Diamagnetism and the Landau bound combined

A particle in the plane has H = Π² + V, where Π = p − A and ħ = 2m = 1. The field curl A is B = 4, and V = 2r. Enclose its lowest energy E₀ over all angular momenta.

Bounds are rounded outwards (lower ones down, upper ones up). Gaps and percentages come from the rounded numbers as printed.

As [Π₁, Π₂] = iB, Π² − B is a square. By the diamagnetic inequality also Π² ≥ div W − W² for any radial field W, with div W = W′ + W/r. Mixing them in shares θ and 1 − θ gives H ≥ U = V + θB + (1 − θ)(div W − W²).

θ = 1 has U = 2r + 4, and so E₀ ≥ 4.

θ = 0 with W = 1 has
  U = 2r + (1/r − 1) = 2r − 1 + 1/r
  r(U − 9/5) = 2r² − 14r/5 + 1 = 2(r − 7/10)² + 1/50 ≥ 0
so E₀ ≥ 9/5 = 1.8.

θ = 9/10 with W = 2 has
  U = 2r + (9/10)·4 + (1/10)(2/r − 4) = 2r + 16/5 + 1/(5r)
  r(U − 89/20) = 2r² − 5r/4 + 1/5 = 2(r − 5/16)² + 3/640 ≥ 0
so E₀ ≥ 89/20 = 4.45.

Upper bound. Take A azimuthal, of size 2r. Radial states see the potential 4r² + 2r. The state ψ = e^(−a²r²/2) has ⟨rⁿ⁺²⟩/⟨rⁿ⟩ = (n + 2)/(2a²) and ⟨r⟩ = √π/(2a), and kinetic energy a². So ⟨H⟩ = a² + 4/a² + √π/a, which has a minimum near a = 1.52, and a = 3/2 gives E₀ ≤ 9/4 + 16/9 + 2√π/3 = 145/36 + 2√π/3 < 5.2095.

So 4.4500 ≤ E₀ ≤ 5.2095, a gap of 19% of ⟨Π²⟩ (4.04). Numerically (uncertified) E₀ ≈ 5.20631. On the same scale the lower bounds 4.0000, 1.8000 and 4.4500 miss it by 30%, 84% and 19%, and the upper by 0.079%.